3-state Potts model on the centred rectangular lattice, with J₁, J₂, J₄, J₅ and J₆

The infinite centred rectangular lattice consists of the integer points (x, y) with x + y even, with metric R² = x² + 2y². Each site has one of 3 colours s, and H = Σ J δ(sᵢ, sⱼ), counting each pair once, with couplings labelled by symmetry class.

class | R² | example | pairs per site
1 | 3 | (0,0) to (1,1) | 2
2 | 4 | (0,0) to (2,0) | 1
4 | 11 | (0,0) to (3,1) | 2
5 | 12 | (0,0) to (2,2) | 2
6 | 16 | (0,0) to (4,0) | 1

Bound the ground-state energy per site, E₀, for (J₁, J₂, J₄, J₅, J₆) = (−5, 1, 2, 1, −1), (3, 1, 2, 1, 2), (10, 7, 5, 5, 3), (3, 2, 2, 1, 1), (12, 6, 3, 1, 2) and (3, 2, 3, 1, 3).

With spatial averages P = ⟨δ(sᵢ, sⱼ)⟩, the energy per site is E = 2J₁P₁ + J₂P₂ + 2J₄P₄ + 2J₅P₅ + J₆P₆. An inequality that holds in every state of a small cluster can be averaged over all the cluster's symmetry images. That makes it a linear constraint on these moments in any configuration, periodic or not. Below, a, b, c, … are the values on a cluster's sites, in order, and brackets give the classes of their pairs. Each step adds a constraint that the last optimum violates, and minimizes E again. The steps were picked from a wider search, with the final certificate known.

For (−5, 1, 2, 1, −1), E = −10P₁ + P₂ + 4P₄ + 2P₅ − P₆. Term by term, E ≥ −11 at the moments (P₁, P₂, P₄, P₅, P₆) = (1, 0, 0, 0, 1).
On the straight row a (0,0), b (1,1), c (2,2) [ab, bc in class 1; ac in 5], weights 1, −1, 1 give ⟨Σ N²⟩ = 3 − 4P₁ + 2P₅ ≥ 1, or L₁ = 1 − 2P₁ + P₅ ≥ 0. Here N is the total weight of the sites of one colour, and 3 integers with a given sum have the least Σ N² when as equal as possible. It was −1 at the last optimum; now linear programming gives E ≥ −9 at (1, 0, 0, 1, 1).
On the triangle a (0,0), b (2,0), c (1,1) [ac, bc in 1; ab in 2], weights 1, 1, −1 give ⟨Σ N²⟩ = 3 − 4P₁ + 2P₂ ≥ 1, or L₂ = 1 − 2P₁ + P₂ ≥ 0. It was −1; now E ≥ −8 at (1, 1, 0, 1, 1).
On (−2,0), (0,0), (1,1) [bc in 1; ab in 2; ac in 4], weights 1, −1, 1 give ⟨Σ N²⟩ = 3 − 2P₁ − 2P₂ + 2P₄ ≥ 1, or L₃ = 1 − P₁ − P₂ + P₄ ≥ 0. It was −1; now E ≥ −20/3 at (2/3, 1/3, 0, 1/3, 1).
On (0,0), (4,0), (1,1) [ac in 1; bc in 4; ab in 6], weights −1, 1, 1 give ⟨Σ N²⟩ = 3 − 2P₁ + 2P₄ − 2P₆ ≥ 1, or L₄ = 1 − P₁ + P₄ − P₆ ≥ 0. It was −2/3; now E ≥ −6 at (2/3, 1/3, 0, 1/3, 1/3).
The certificate is E + 6 = 2L₁ + 2L₂ + L₃ + L₄ + 2P₄, in which no term is negative. From above, a search of periodic cells suggests colour 1 where x ≡ 0, 1, 2 mod 6; otherwise colour 2 (6-site cell). Per cell 8 of 12, 2 of 6, 0 of 12, 4 of 12 and 2 of 6 pairs are alike, which matches the optimum, so E₀ = −6.
Relative to the ordering energy (a uniformly random configuration’s energy minus this one’s), −4/3 + 6 = 14/3, the gap went 107%, 64%, 43%, 14%, 0, and dropping one constraint reopens it to 14% (L₁), 43% (L₂), 21% (L₃) or 14% (L₄). For general couplings the multipliers are 2J₅ on L₁, (J₂ + J₆ − 2J₁ − 4J₅)/3 on L₂, (J₆ − 2J₁ − 2J₂ − 4J₅)/3 on L₃, −J₆ on L₄ and (2J₁ + 2J₂ + 6J₄ + 4J₅ + 2J₆)/3 on P₄. Varying J₂ alone, the proof holds for −2 ≤ J₂ ≤ 5/2. Below −2 the structure is beaten by colour 1 everywhere, with moments (1, 1, 1, 1, 1).

For (3, 1, 2, 1, 2), E = 6P₁ + P₂ + 4P₄ + 2P₅ + 2P₆. With L₁ to L₄, E ≥ 0 at (0, 0, 0, 0, 0).
On the parallelogram a (1,−1), b (0,0), c (4,0), d (3,1) [ab, cd in 1; ac, bd in 4; ad in 5; bc in 6], unit weights give ⟨Σ N²⟩ = 4 + 4P₁ + 4P₄ + 2P₅ + 2P₆ ≥ 4+1+1, or L₅ = −1 + 2P₁ + 2P₄ + P₅ + P₆ ≥ 0. It was −1; now E ≥ 2 at (0, 0, 0, 0, 1).
On the parallelogram a (0,0), b (2,0), c (−1,1), d (1,1) [ac, ad, bd in 1; ab, cd in 2; bc in 4], unit weights give ⟨Σ N²⟩ = 4 + 6P₁ + 4P₂ + 2P₄ ≥ 4+1+1, or L₆ = −1 + 3P₁ + 2P₂ + P₄ ≥ 0. It was −1; now E ≥ 9/4 at (0, 1/4, 1/2, 0, 0).
On a (−2,0), b (2,0), c (1,1), d (0,2) [bc, cd in 1; ac in 4; ad, bd in 5; ab in 6], unit weights give ⟨Σ N²⟩ = 4 + 4P₁ + 2P₄ + 4P₅ + 2P₆ ≥ 4+1+1, or L₇ = −1 + 2P₁ + P₄ + 2P₅ + P₆ ≥ 0. It was −1/2; now E ≥ 7/3 at (0, 1/3, 1/3, 1/3, 0).
On a (1,−1), b (0,0), c (2,0), d (−1,1), e (3,1) [ab, ac, bd, ce in 1; bc in 2; be, cd in 4; ad, ae in 5; de in 6], unit weights give ⟨Σ N²⟩ = 5 + 8P₁ + 2P₂ + 4P₄ + 4P₅ + 2P₆ ≥ 4+4+1, or L₈ = −2 + 4P₁ + P₂ + 2P₄ + 2P₅ + P₆ ≥ 0. It was −1/3; now E ≥ 12/5 at (0, 2/5, 1/5, 3/5, 0).
On a (0,0), b (2,0), c (−1,1), d (3,1) [ac, bd in 1; ab in 2; ad, bc in 4; cd in 6], unit weights give ⟨Σ N²⟩ = 4 + 4P₁ + 2P₂ + 4P₄ + 2P₆ ≥ 4+1+1, or L₉ = −1 + 2P₁ + P₂ + 2P₄ + P₆ ≥ 0. It was −1/5; now E ≥ 5/2 at (0, 1/2, 0, 1/2, 1/2).
The certificate is E − 5/2 = L₅ + (1/2)L₈ + (1/2)L₉ + P₁. Take colour 1 where 5x − y ≡ 0, 2 mod 12; colour 2 for 8, 10; otherwise colour 3 (6-site cell). Per cell 0 of 12, 3 of 6, 3 of 12, 6 of 12 and 0 of 6 pairs are alike, and the moments are (0, 1/2, 1/4, 1/2, 0), so E₀ = 5/2.
Relative to the ordering energy, 5 − 5/2 = 5/2, the gap went 100%, 20%, 10%, 6.7%, 4.0%, 0, and dropping one constraint reopens it to 20% (L₅), 6.7% (L₈) or 4.0% (L₉). The simpler choice of colour 1 where y ≡ 0 mod 3; colour 2 for 2; otherwise colour 3 (3-site cell) has moments (0, 1, 0, 0, 1), so the certificate's nonzero term is L₉ = 1, and it lies (1/2)·1 = 1/2 above the lower bound.

For (10, 7, 5, 5, 3), E = 20P₁ + 7P₂ + 10P₄ + 10P₅ + 3P₆. With L₁ to L₉, E ≥ 17/2 at (1/8, 1/4, 1/8, 0, 1).
On a (−1,−1), b (0,0), c (2,0), d (1,1) [ab, bd, cd in 1; bc in 2; ac in 4; ad in 5], unit weights give ⟨Σ N²⟩ = 4 + 6P₁ + 2P₂ + 2P₄ + 2P₅ ≥ 4+1+1, or L₁₀ = −1 + 3P₁ + P₂ + P₄ + P₅ ≥ 0. It was −1/4; now E ≥ 26/3 at (1/3, 0, 0, 0, 2/3).
The certificate is E − 26/3 = (2/3)L₄ + (4/3)L₆ + (11/3)L₈ + (2/3)L₁₀ + 2P₅. Take colour 1 where x ≡ 0, 1, 5 mod 9; colour 2 for 2, 6, 7; otherwise colour 3 (9-site cell). Per cell 6 of 18, 0 of 9, 0 of 18, 0 of 18 and 6 of 9 pairs are alike, which matches the optimum, so E₀ = 26/3.
Relative to the ordering energy, 50/3 − 26/3 = 8, the gap went 2.1%, 0, and dropping one constraint reopens it to 13% (L₈) or 2.1% (L₁₀). Dropping just L₄ or L₆ costs nothing. As P₆ = 2/3 − (1/3)L₄ + (1/3)L₆ + (2/3)L₈ − (4/3)L₁₀, any configuration within ε of E₀ has 2/3 − 2ε ≤ P₆ ≤ 2/3 + (1/4)ε.

For (3, 2, 2, 1, 1), E = 6P₁ + 2P₂ + 4P₄ + 2P₅ + P₆. With L₁ to L₁₀, E ≥ 5/2 at (0, 1/2, 0, 1/2, 1/2).
On a (−2,0), b (0,0), c (2,0), d (−1,1), e (1,1), with [ab] for δ(a, b), add these lines, whose means follow the arrows:
  2([ad] + [bd] + [be] + [ce]) → 8P₁
  2[de] + [ab] + [bc] → 4P₂
  2([ae] + [cd]) → 4P₄
  [ac] → P₆
Over 3⁵ states the least sum is 3, so L₁₁ = −3 + 8P₁ + 4P₂ + 4P₄ + P₆ ≥ 0. It was −1/2; now E ≥ 13/5 at (0, 3/5, 0, 2/5, 3/5).
The certificate is E − 13/5 = (4/5)L₈ + (2/5)L₁₀ + (1/5)L₁₁ + (6/5)P₄. Take colour 1 where x ≡ 0, 2, 6 mod 10; colour 2 for 1, 5, 7; otherwise colour 3 (10-site cell). Per cell 4 of 20, 2 of 10, 0 of 20, 4 of 20 and 6 of 10 pairs are alike, and the moments are (1/5, 1/5, 0, 1/5, 3/5), so E₀ = 13/5.
Relative to the ordering energy, 5 − 13/5 = 12/5, the gap went 4.2%, 0, and dropping one constraint reopens it to 11% (L₈), 4.2% (L₁₀) or 4.2% (L₁₁). The simpler choice of colour 1 where x ≡ 0, 1, 5 mod 9; colour 2 for 2, 6, 7; otherwise colour 3 (9-site cell) has moments (1/3, 0, 0, 0, 2/3), so the certificate's nonzero term is L₁₁ = 1/3, and it lies (1/5)·(1/3) = 1/15 above the lower bound.

For (12, 6, 3, 1, 2), E = 24P₁ + 6P₂ + 6P₄ + 2P₅ + 2P₆. With L₁ to L₁₁, E ≥ 21/4 at (0, 1/4, 1/2, 3/8, 0).
On a (−2,0), b (0,0), c (2,0), d (−1,1), e (1,1) [ad, bd, be, ce in 1; ab, bc, de in 2; ae, cd in 4; ac in 6], unit weights give ⟨Σ N²⟩ = 5 + 8P₁ + 6P₂ + 4P₄ + 2P₆ ≥ 4+4+1, or L₁₂ = −2 + 4P₁ + 3P₂ + 2P₄ + P₆ ≥ 0. It was −1/4; now E ≥ 16/3 at (0, 1/3, 1/3, 1/3, 1/3).
The certificate is E − 16/3 = (2/3)L₆ + L₈ + (2/3)L₁₁ + (1/3)L₁₂ + (34/3)P₁. Take colour 1 where x ≡ 0, 2 mod 6; colour 2 for 1, 4; otherwise colour 3 (6-site cell). Per cell 0 of 12, 2 of 6, 4 of 12, 4 of 12 and 2 of 6 pairs are alike, which matches the optimum, so E₀ = 16/3.
Relative to the ordering energy, 40/3 − 16/3 = 8, the gap went 1.0%, 0, and dropping one constraint reopens it to 2.4% (L₈), 4.2% (L₁₁) or 1.0% (L₁₂). Dropping just L₆ costs nothing. For general couplings the multipliers are (2J₂ − 2J₄ + 4J₅ − 4J₆)/3 on L₆, J₅ on L₈, (4J₄ − J₂ − 2J₅ − J₆)/3 on L₁₁, (J₂ − 4J₄ − J₅ + 4J₆)/3 on L₁₂ and (6J₁ − 2J₂ − 10J₄ − 4J₅ + 4J₆)/3 on P₁. Varying J₅ alone, the proof holds for 1/2 ≤ J₅ ≤ 2. Below 1/2 the structure is beaten by colour 1 where 5x − y ≡ 0, 2 mod 12; colour 2 for 8, 10; otherwise colour 3 (6-site cell), with moments (0, 1/2, 1/4, 1/2, 0). Above 2 it is beaten by colour 1 where x ≡ 0 mod 3; colour 2 for 2; otherwise colour 3 (3-site cell), with moments (0, 0, 1, 0, 0).

For (3, 2, 3, 1, 3), E = 6P₁ + 2P₂ + 6P₄ + 2P₅ + 3P₆. With L₁ to L₁₂, E ≥ 3 at (1/2, 0, 0, 0, 0).
The certificate is E − 3 = L₅ + (1/2)L₈ + (1/2)L₁₂ + 2P₄ + P₆. Take colour 1 where x ≡ 0, 1 mod 6; colour 2 for 4, 5; otherwise colour 3 (6-site cell). Per cell 6 of 12, 0 of 6, 0 of 12, 0 of 12 and 0 of 6 pairs are alike, which matches the optimum, so E₀ = 3.
As P₂ = −2L₅ + L₈ + 2P₄ + P₆, and P₂ ≥ 0 always, any configuration within ε of E₀ has 0 ≤ P₂ ≤ 2ε.

The searches whose results were kept took 0.1 s, with candidate clusters and inequalities already listed.